Bounds on ground-state correlations in the Hubbard model on the zigzag ladder at n = 5/6

Spin-½ electrons move on an infinite one-dimensional lattice. The bonds are of two types:
  α (first neighbours): j–(j+1), with t = 1
  β (second neighbours): j–(j+2), with t = 0.3
Each site has four bonds.

  H = −Σ_bonds t T_ij + Σ_sites U d_i,

with T_ij = Σ_σ (c†_iσ c_jσ + h.c.), n_i = n_i↑ + n_i↓ and d_i = n_i↑ n_i↓. Here U = 4. There are n = 5/6 electrons per site, and e is the ground-state energy per site. What can be proved about ⟨d_0⟩ and ⟨T_02⟩ and about other local means, in any ground state averaged over the translations and point symmetries of H?

Bounds and proved ranges are rounded outwards (lower ends down, upper ends up). Percentages and ratios come from the printed numbers.

Averaging also over spin rotations changes none of the means bounded here. The state's expectation values (moments) have the given density, and obey four more kinds of constraint. Minimizing and maximizing a mean over all symmetric moments that do so is a semidefinite program, whose dual certifies the range.

Positivity: ⟨O†O⟩ ≥ 0 for every O on one bond, and for all linear combinations of the following. Operators are taken from windows: those of radius 0 and 1, counted in bonds, around the sites 0 1 2 3 hold 4 and 8 sites. The largest supplies c_i; b_i. That of radius 0 supplies S_i; {n_i, n_i²}; c_i c_i; c†_i c_j; c_i c_j; ñ_i c_j; S_i c_j; c†_i c_j c_j; S_i S_j; c†_i c_j c_k; S_i c_l. Here a pair i, j is a bond; a triple i, j, k is any three connected sites; l is two bonds from i; ñ_i = n_i − 1; b_iσ = (2n_i,−σ − 1)c_iσ; S is the spin. Adjoints and all spin components are included. Positivity is also imposed for all O on the sites 0 1 2, 0 1 3 and 0 2 4. These involve 362 moments and give e ≥ −0.8922.

Energy: a ground state lies below every trial state. Uncorrelated sites, filled at random so as to minimize just the on-site terms, have energy 0. A Hartree–Fock state in a doubled cell (local spins up to 0.23, hardly any net spin) gives e ≤ −0.6555. Matrix-product states of bond dimension 16, 40 and 100 give e ≤ −0.8377, −0.8436 and −0.8447. So the moments' energy is held below −0.8447.

Stationarity: ⟨[H, O]⟩ = 0 for every number-conserving O. A search among O of low degree gave 14 independent equations with no new moments, raising the bound to −0.8914. Examples follow. We write P_ij = c†_i↑ c†_i↓ c_j↓ c_j↑ + h.c., X_ij = Σ_σ (c†_iσ c_jσ + h.c.) n_i,−σ, Y_ij = Σ_σ (c†_iσ c_jσ + h.c.)(n_i,−σ − n_j,−σ)², S_ij = ½ c†_i σ c_j + h.c. (σ being the Pauli matrices) and R_kij = c†_k↑ c†_k↓ (c_i↓ c_j↑ + c_j↓ c_i↑) + h.c.
O = Σ_σ n_i,−σ c†_iσ c_jσ − h.c., with i = 3, j = 2, gives after merging equivalent terms
  4⟨d_2⟩ − ⟨n_2 n_3⟩ + 4⟨S_2·S_3⟩ + 2⟨P_23⟩ + 0.3⟨X_23⟩ + 2⟨Y_23⟩ + ⟨X_13⟩ + 0.3⟨X_03⟩ − 0.15⟨n_1 T_23⟩ − 0.5⟨n_2 T_13⟩ + 0.6⟨S_1·S_23⟩ + 2⟨S_2·S_13⟩ + 0.3⟨R_123⟩ + ⟨R_213⟩ − 0.15⟨n_3 T_25⟩ + 0.6⟨S_3·S_25⟩ + 0.3⟨R_325⟩ = 0.
Without stationarity, the moments found at the lowest and highest ⟨d_0⟩ make it −0.93 and 0.78.
O = Σ_σ n_i,−σ c†_iσ c_jσ − h.c., with i = 4, j = 2, gives after merging equivalent terms
  1.2⟨d_2⟩ + ⟨X_23⟩ − 0.3⟨n_2 n_4⟩ + 1.2⟨S_2·S_4⟩ + 0.6⟨P_24⟩ + 2⟨Y_24⟩ + ⟨X_14⟩ + 0.3⟨X_04⟩ − 0.5⟨n_2 T_34⟩ + 2⟨S_2·S_34⟩ + ⟨R_234⟩ − 0.5⟨n_4 T_25⟩ + 2⟨S_4·S_25⟩ + ⟨R_425⟩ − 0.15⟨n_4 T_26⟩ + 0.6⟨S_4·S_26⟩ + 0.3⟨R_426⟩ = 0.
Without stationarity, the moments found at the lowest and highest ⟨d_0⟩ make it −0.17 and 0.16.

Stability: the state is a ground state of H − μN for some chemical potential μ, so ⟨O†[H − μN, O]⟩ ≥ 0. This is imposed for linear combinations of one-site operators from the window of radius 0. Since μ is unknown, they have to conserve N. For Hermitian O it is the sum rule ⟨[O, [H, O]]⟩ ≥ 0:
  O = d_0 gives 2⟨X_01⟩ + 0.6⟨X_02⟩ ≥ 0;
  O = n_0 gives 2⟨T_01⟩ + 0.6⟨T_02⟩ ≥ 0.

The table has the proved ranges as constraints are added, and then as some are weakened again.
constraints | ⟨d_0⟩ | ⟨T_02⟩ | seconds
single bonds and energy | 0.0052 to 0.2887 | −1.043 to 1.667 | 0.1
positivity and energy | 0.0361 to 0.1146 | 0.214 to 0.491 | 3
+ stationarity | 0.0613 to 0.0928 | 0.234 to 0.462 | 3
+ stability | 0.0613 to 0.0928 | 0.234 to 0.462 | 3
all four, with the mean-field ceiling −0.6555 | 0.0351 to 0.1310 | −0.075 to 0.771 | 3
no energy ceiling | 0.0000 to 0.4167 | −0.704 to 1.061 | 2
no energy ceiling and no stability | 0.0000 to 0.4167 | −1.052 to 1.061 | 2
For ⟨d_0⟩, stationarity narrows the range by 60%. With no ceiling it is 13 times as wide. For ⟨T_02⟩, stationarity narrows the range by 18%. With no ceiling it is 7.7 times as wide, and there stability cuts 16% of the range.

With all constraints, the proved ranges are these, beside uncertified values.
mean | bonds apart | proved range | best trial state | mean field
⟨d_0⟩ | 0 | 0.0613 to 0.0928 | 0.0740 | 0.1216
⟨T_02⟩ | 1 | 0.234 to 0.462 | 0.298 | 0.318
⟨T_01⟩ | 1 | 0.973 to 1.117 | 1.051 | 1.047
⟨T_03⟩ | 2 | −0.411 to −0.106 | −0.232 | −0.153
⟨S_0·S_1⟩ | 1 | −0.277 to −0.178 | −0.237 | −0.155
⟨S_0·S_2⟩ | 1 | −0.107 to 0.062 | 0.020 | 0.043
⟨S_0·S_3⟩ | 2 | −0.154 to 0.097 | −0.013 | −0.054
⟨n_0 n_2⟩ | 1 | 0.627 to 0.713 | 0.677 | 0.682
⟨n_0 n_1⟩ | 1 | 0.564 to 0.629 | 0.600 | 0.558
⟨n_0 n_3⟩ | 2 | 0.565 to 0.801 | 0.685 | 0.692
⟨P_02⟩ | 1 | −0.027 to 0.033 | 0.003 | 0.012
⟨P_01⟩ | 1 | 0.065 to 0.105 | 0.082 | 0.137
⟨P_03⟩ | 2 | −0.085 to 0.076 | −0.001 | 0.003

The sign of the spin correlation is antiferromagnetic for ⟨S_0·S_1⟩, and left open for ⟨S_0·S_2⟩ and ⟨S_0·S_3⟩. The ranges prove, for instance, ⟨T_01⟩ > ⟨T_02⟩, ⟨S_0·S_2⟩ > ⟨S_0·S_1⟩ and ⟨P_01⟩ > ⟨P_02⟩. They exclude the mean-field value of ⟨d_0⟩, ⟨S_0·S_1⟩, ⟨n_0 n_1⟩ and ⟨P_01⟩. The energy itself is known to 5.5% of the 0.8447 gained over the uncorrelated sites: −0.8914 ≤ e ≤ −0.8447.